The three lowest ¹Pᵉ levels of He, with the repulsion screened at κ = 0.4

Two electrons move in continuous space around a fixed nucleus of charge 2. In atomic units,
H = p₁²/2 + p₂²/2 − 2/r₁ − 2/r₂ + exp(−0.4r₁₂)/r₁₂.
The ¹Pᵉ sector has L = 1, even parity and symmetry in the positions of 1 and 2. It has no s orbitals, so its continuum starts at E∞ = −0.5, the 2p energy of He⁺. Enclose its lowest levels E₁ ≤ E₂ ≤ E₃, relative to the binding energies Bₖ = E∞ − Eₖ, taking the bound on E₄ from a homotopy.

Bounds and the final ranges are rounded outwards (lower ends down, upper ends up), but Ritz values along the path to the nearest. Gaps, shortfalls and margins come from the printed numbers, unless stated otherwise.

The start. Dropping exp(−0.4r₁₂)/r₁₂ leaves the hydrogenic H(0), whose lowest ¹Pᵉ levels are at least −0.72223 (2p3p), −0.62500 (2p4p), −0.58000 (2p5p), −0.55556 (2p6p), −0.54082 (2p7p), −0.53125 (2p8p), −0.52470 (2p9p), −0.52000 (2p10p), −0.51653 (2p11p) and −0.51389 (2p12p).

The homotopy. H(t) = H(0) + t × exp(−0.4r₁₂)/r₁₂ increases with t, so a lower bound on a level holds for all later t. Each step picks a t at which level j is still under the known bound ρ on level j + 1, and bounds level j by Temple's inequality, Eⱼ ≥ ⟨H⟩ − σ²/(ρ − ⟨H⟩), for a function of 107 terms with variance σ². It starts from H(0)'s level 6 less a small allowance, and rounds each bound down:
t | known | ⟨H(t)⟩ | σ² | new
1 | E₆ ≥ −0.53126 | −0.539625 | 1.13e-7 | E₅ ≥ −0.53964
1 | E₅ ≥ −0.53964 | −0.551564 | 2.51e-5 | E₄ ≥ −0.55367
So the index falls from 6 to 4, and that level's Ritz value at t = 1 is −0.55366.

The lowest Ritz values along the path, in the homotopy's space of 107 terms:
t | E₁ | E₂ | E₃ | E₄ | E₅
0 | −0.72222 | −0.62500 | −0.58000 | −0.55556 | −0.54082
0.25 | −0.71768 | −0.62323 | −0.57912 | −0.55505 | −0.54050
0.5 | −0.71340 | −0.62155 | −0.57828 | −0.55457 | −0.54020
0.75 | −0.70937 | −0.61995 | −0.57748 | −0.55411 | −0.53991
1 | −0.70557 | −0.61843 | −0.57671 | −0.55366 | −0.53963

Temple and Lehmann. Take the bound on E₄ as ρ = −0.55367. No level lies between E₃ and ρ, so (H − E₃)(H + 0.55367) ≥ 0. Any ψ with ⟨H⟩ < −0.55367 and variance σ² then gives E₃ ≥ ⟨H⟩ − σ²/(−0.55367 − ⟨H⟩). Temple's bound uses the third Rayleigh–Ritz function, and Lehmann's the function that maximizes the right-hand side, among
ψ = AP(Ω) exp(−r₁ − 0.44r₂) + AP(Ω − 2) exp(−1.5r₁ − 1.5r₂) + (1 ↔ 2),
where wⱼ = xⱼ + iyⱼ, A = w₁z₂ − z₁w₂, and each P(n) is any polynomial of degree n in r₁, r₂, r₁₂ (absent for n < 0). The table gives the Ritz upper bound, that function's variance, the two lower bounds, and the gap from Lehmann to Ritz.
Ω | terms | Ritz | σ² | Temple | Lehmann | gap/B₃ | seconds
1 | 4 | −0.225 | 0.0767 | – | – | – | 0.05
2 | 10 | −0.507 | 0.0351 | – | – | – | 0.07
3 | 21 | −0.5748 | 0.00119 | −0.632 | −0.5840 | 0.12 | 0.2
4 | 38 | −0.576665 | 2.83e-5 | −0.5779 | −0.576760 | 0.0012 | 0.4
5 | 63 | −0.5767091 | 1.92e-6 | −0.576793 | −0.5767182 | 1.2e-4 | 0.8
6 | 97 | −0.57671015 | 4.13e-8 | −0.5767120 | −0.5767113 | 1.5e-5 | 2
7 | 142 | −0.57671017 | 7.51e-9 | −0.57671050 | −0.57671032 | 2.0e-6 | 3
Up to Ω = 2 the Ritz value exceeds −0.55367, so no lower bound is given. At Ω = 3, by the unrounded values, Lehmann gives up about 0.0010 in ⟨H⟩ to cut σ² from 0.00119 to 2.05e-4. Interval arithmetic certifies −0.57671032 ≤ E₃ ≤ −0.57671017, and the upper bound gives the scale B₃ ≈ 0.07671.

A certificate of 10 terms:
ψ = (1 − 0.465r₂ + 0.204r₁₂ + 0.32r₂² − 0.00855r₂r₁₂ − 0.0156r₁₂² − 0.059r₂³ + 0.000593r₁₂³ + 0.00275r₂⁴) A exp(−r₁ − 0.44r₂) + (−0.215r₂r₁₂) A exp(−1.5r₁ − 1.5r₂) + (1 ↔ 2)
has ⟨H⟩ ≈ −0.576610 and σ² ≈ 8.57e-6. Subtracting 8.57e-6/0.02294 gives E₃ ≥ −0.57699, which is 0.0036 B₃ short of the upper bound. Refitting without each term in turn, with unrounded coefficients, multiplies the shortfall by 1.1, 1.1, 5.3, 3.1, 1.2, 2.9, 16, 2.5, 60, 1.4.

Where the slack in E₃ is. By quadrature, each range of the larger distance holds these shares of the Ritz function's probability and variance:
max(r₁, r₂) | probability at Ω = 6 | σ² at Ω = 3 | σ² at Ω = 6
below 1 | < 0.1% | 6.8% | 1.0%
1 to 4 | 1.8% | 68.8% | 37.3%
4 to 20 | 46.3% | 21.4% | 55.9%
20 to 50 | 51.9% | 3.0% | 5.8%
above 50 | < 0.1% | < 0.1% | < 0.1%

Level 2. The lower bound on E₃, rounded down, now serves as ρ = −0.5768, with
ψ = AP(Ω) exp(−r₁ − 0.55r₂) + AP(Ω − 2) exp(−1.5r₁ − 1.5r₂) + (1 ↔ 2).
Ω | terms | Ritz | σ² | Temple | Lehmann | gap/B₂ | seconds
1 | 4 | −0.54 | 0.0394 | – | – | – | 0.06
2 | 10 | −0.615 | 0.00139 | −0.652 | −0.628 | 0.11 | 0.08
3 | 21 | −0.618401 | 2.09e-5 | −0.61891 | −0.618500 | 8.4e-4 | 0.2
4 | 38 | −0.6184338 | 2.22e-6 | −0.618488 | −0.6184426 | 7.4e-5 | 0.4
5 | 63 | −0.61843486 | 6.08e-8 | −0.6184364 | −0.61843565 | 6.7e-6 | 0.9
6 | 97 | −0.61843487 | 1.25e-8 | −0.61843518 | −0.61843503 | 1.4e-6 | 2
Up to Ω = 1 the Ritz value exceeds −0.5768, so no lower bound is given. At Ω = 2, by the unrounded values, Lehmann gives up about 0.0015 in ⟨H⟩ to cut σ² from 0.00139 to 5.07e-4. So −0.61843503 ≤ E₂ ≤ −0.61843487, and the upper bound gives the scale B₂ ≈ 0.1184.

A certificate of 9 terms:
ψ = (1 − 0.43r₂ + 0.04r₁ + 0.093r₁₂ + 0.19r₂² − 0.012r₁r₂ + 0.0083r₁r₁₂ − 0.0059r₁₂² − 0.02r₂³) A exp(−r₁ − 0.55r₂) + (1 ↔ 2)
has ⟨H⟩ ≈ −0.618311 and σ² ≈ 1.90e-5. Subtracting 1.90e-5/0.041511 gives E₂ ≥ −0.61877, which is 0.0028 B₂ short of the upper bound. Refitted without each term in turn, the shortfall grows by factors of 1.3, 1.4, 1.1, 6.2, 5.4, 1.2, 1.3, 3.2, 31.

Uncertified moments of three trial functions for E₂, where a cusp is the mean logarithmic slope of ψ/A at contact:
function | Ritz, Ω = 2 | Lehmann, Ω = 2 | Ritz, Ω = 6
⟨r₁⟩ = ⟨r₂⟩ | 6.646 | 6.376 | 7.331
⟨r₁₂⟩ | 11.22 | 10.71 | 12.50
⟨1/r₁₂⟩ | 0.1086 | 0.1166 | 0.09642
cusp in r₁ (Kato's value: −1) | −1.034 | −1.006 | −1.000

Level 1. The lower bound on E₂, rounded down, now serves as ρ = −0.6185, with
ψ = AP(Ω) exp(−r₁ − 0.73r₂) + AP(Ω − 2) exp(−1.5r₁ − 1.5r₂) + (1 ↔ 2).
Ω | terms | Ritz | σ² | Temple | Lehmann | gap/B₁ | seconds
0 | 1 | −0.648 | 0.0352 | −1.9 | −1.9 | 6.1 | 0.03
1 | 4 | −0.7035 | 0.00155 | −0.722 | −0.7102 | 0.033 | 0.05
2 | 10 | −0.7055466 | 2.21e-5 | −0.70581 | −0.705638 | 4.4e-4 | 0.09
3 | 21 | −0.7055666 | 1.55e-6 | −0.705585 | −0.7055723 | 2.8e-5 | 0.3
4 | 38 | −0.70556723 | 5.77e-8 | −0.70556790 | −0.70556763 | 1.9e-6 | 0.5
So −0.70556763 ≤ E₁ ≤ −0.70556723, and the upper bound gives the scale B₁ ≈ 0.2056.

A certificate of 8 terms:
ψ = (1 − 0.191r₂ + 0.0804r₁ + 0.0203r₂² − 0.0098r₁r₂ + 0.00258r₂r₁₂ − 0.0013r₁₂² + 0.000325r₁r₂r₁₂) A exp(−r₁ − 0.73r₂) + (1 ↔ 2)
has ⟨H⟩ ≈ −0.7055455 and σ² ≈ 9.68e-6. Subtracting 9.68e-6/0.0870455 gives E₁ ≥ −0.705657, which is 4.4e-4 B₁ short of the upper bound. Refitted without each term in turn, the shortfall grows by factors of 3.8, 4.4, 2.9, 13, 3.2, 8.2, 4.4, 2.8.

What mattered for E₁. With the space at Ω = 3 restricted in one way at a time, the unrounded bounds lie this far from the unrounded Ritz value at Ω = 4, in units of B₁:
restriction | terms | Ritz above | Lehmann below
full space | 21 | 3.0e-6 | 2.4e-5
without exp(−1.5r₁ − 1.5r₂) | 20 | 4.6e-6 | 2.6e-5
no r₁₂ in P | 11 | 0.0010 | 0.0089
even powers of r₁₂ in P | 14 | 1.7e-4 | 0.0033
P linear in r₁₂ | 17 | 4.7e-5 | 8.1e-4
P quadratic in r₁₂ | 20 | 4.9e-6 | 7.3e-5

What the starting level buys:
start at t = 0 | steps in t | E₄ ≥ | margin over E₃'s upper bound, in B₃
E₄ ≥ −0.55556 | none | −0.55556 | 0.28
E₅ ≥ −0.54082 | 1 | −0.55368 | 0.30
E₆ ≥ −0.53126 | 1, 1 | −0.55367 | 0.30
E₇ ≥ −0.5247 | 1, 1, 1 | −0.55367 | 0.30
E₈ ≥ −0.52 | 1, 1, 1, 1 | −0.55367 | 0.30
E₉ ≥ −0.51653 | 1, 1, 1, 1, 1 | −0.55367 | 0.30
E₁₀ ≥ −0.51389 | 1, 1, 1, 1, 1, 1 | −0.55367 | 0.30

What follows. One unit of energy is about 27.211 eV, and the approximate values come from the lower ends. The last 2 columns show how far each lower bound falls short of the best upper one, divided by that level's scale.
k | Bₖ | ≈ Bₖ in eV | H(0) | Lehmann
1 | 0.20556723 to 0.20556763 | 5.59 | 0.081 | 1.9e-6
2 | 0.11843487 to 0.11843503 | 3.22 | 0.055 | 1.4e-6
3 | 0.07671017 to 0.07671032 | 2.09 | 0.043 | 2.0e-6
The fourth ¹Pᵉ level is bound by at most 0.054.